Gap of an XYZ ferromagnet at its factorizing field on the Shastry–Sutherland lattice

Spins ½ sit on the Shastry–Sutherland lattice (each site has 4 axial bonds and 1 diagonal bond). H sums a term h over the bonds: P + Q on axial bonds and (1/2)P + (1/2)Q on diagonal bonds, where P projects on |↑↑⟩ − 2|↓↓⟩ and Q on the singlet. Bound the least nonzero level Δ in the limit of large tori.

All bounds are rounded outwards (lower ones down, upper ones up). The percentage width comes from the printed bounds.

In Pauli matrices, h = 1/2 − (9/20)XX′ − (1/20)YY′ − (3/20)(Z + Z′) on axial bonds and h = 1/4 − (9/40)XX′ − (1/40)YY′ − (3/40)(Z + Z′) on diagonal bonds. The two uniform products of |↑⟩ ± (√2/2)|↓⟩ have zero energy, and overlap by 1/3 per site. This H also governs the second moments of a random circuit of Haar gates on sites of dimension 3.

Upper bounds. Call one ground state's spin 0 and the orthogonal spin 1. Then h on axial bonds gives 01 the energy 9/10 and 11 the energy 1/5, with amplitude −1/10 for 01 ↔ 10 and −√2/5 for 01 ↔ 11; h on diagonal bonds gives 01 the energy 9/20 and 11 the energy 1/10, with amplitude −1/20 for 01 ↔ 10 and −√2/10 for 01 ↔ 11. Waves of a few flips become orthogonal to both ground states on large tori. One flip spread evenly over all sites costs 4 × 4/5 + 1 × 2/5 = 18/5. The normalized uniform waves of one flip, two on axial bonds and two on diagonal bonds have the matrix [[18/5,−4/5,−1/5], [−4/5,129/20,−1/5], [−1/5,−1/5,73/10]], whose lowest level gives Δ ≤ 3.38. Bloch waves of all configurations within 1, 2 moves of one flip (14, 68 per cell, 0.04 s) give 3.38, 3.35, and 91.0% of the best one's weight is on single flips. Allowing up to 4 moves gains nothing in the first 3 digits.

Lower bounds come from H² ≥ γH. In H², products of disjoint bonds are ≥ 0, and adjacent ones obey {h,h′} ≥ −c(h + h′), with c set by the worse parity sector of three spins:
axial then axial, on ↑↑↑, ↓↓↑, ↓↑↓, ↑↓↓: h + h′ = [[4,−4,0,−4], [−4,13,−5,0], [0,−5,10,−5], [−4,0,−5,13]]/10, {h,h′} = [[8,−28,40,−28], [−28,80,−65,41], [40,−65,50,−65], [−28,41,−65,80]]/100, c = 3/10
axial then diagonal, on ↑↑↑, ↓↓↑, ↓↑↓, ↑↓↓: h + h′ = [[6,−8,0,−4], [−8,21,−5,0], [0,−5,15,−10], [−4,0,−10,18]]/20, {h,h′} = [[8,−28,40,−28], [−28,80,−65,41], [40,−65,50,−65], [−28,41,−65,80]]/200, c = 3√2/20 ≤ 0.213
Also h² = h on axial bonds and h² = (1/2)h on diagonal bonds. So the weakest bonds, the axial ones, are left with γ = 1 − 6 × 0.3 − 2 × 0.213 ≈ −1.2, which proves nothing.

Knabe's argument squares the star of bonds at each site, which counts each adjacent pair once and each h² twice. The star of 5 has gap ≥ 0.442. Then the weakest bonds, the axial ones, are left with γ = 0.442 + 0.442 − 1 ≈ −0.12, which proves nothing.
The triangles of bonds have gap 11/10. Square each instead, correct the count of h², and pay c for the adjacent pairs left over. Then the weakest bonds, the axial ones, are left with γ = 1 × 1.1 − 5 × 0.3 − 1 × 0.213 ≈ −0.61, which proves nothing.

A semidefinite program instead splits H² − γH, sharing out its nearby products and each P and Q among clusters so that every cluster's operator is ≥ 0:
clusters added | shapes so far | unknown weights | Δ ≥ | seconds
three connected sites | 4 | 12 | fails (≈ −0.24) | 0.02
a site with its neighbours and all their mutual bonds | 5 | 38 | 1.18 | 0.09
loops of 3 and 4 sites | 6 | 42 | 1.65 | 0.1
all connected sets of 4 | 20 | 171 | 1.65 | 0.2
all connected sets of 5 | 72 | 1005 | 2.29 | 2
Without the products of disjoint bonds, the last row would give 0.938.

So 2.29 ≤ Δ ≤ 3.35, a width of 32% of the upper bound.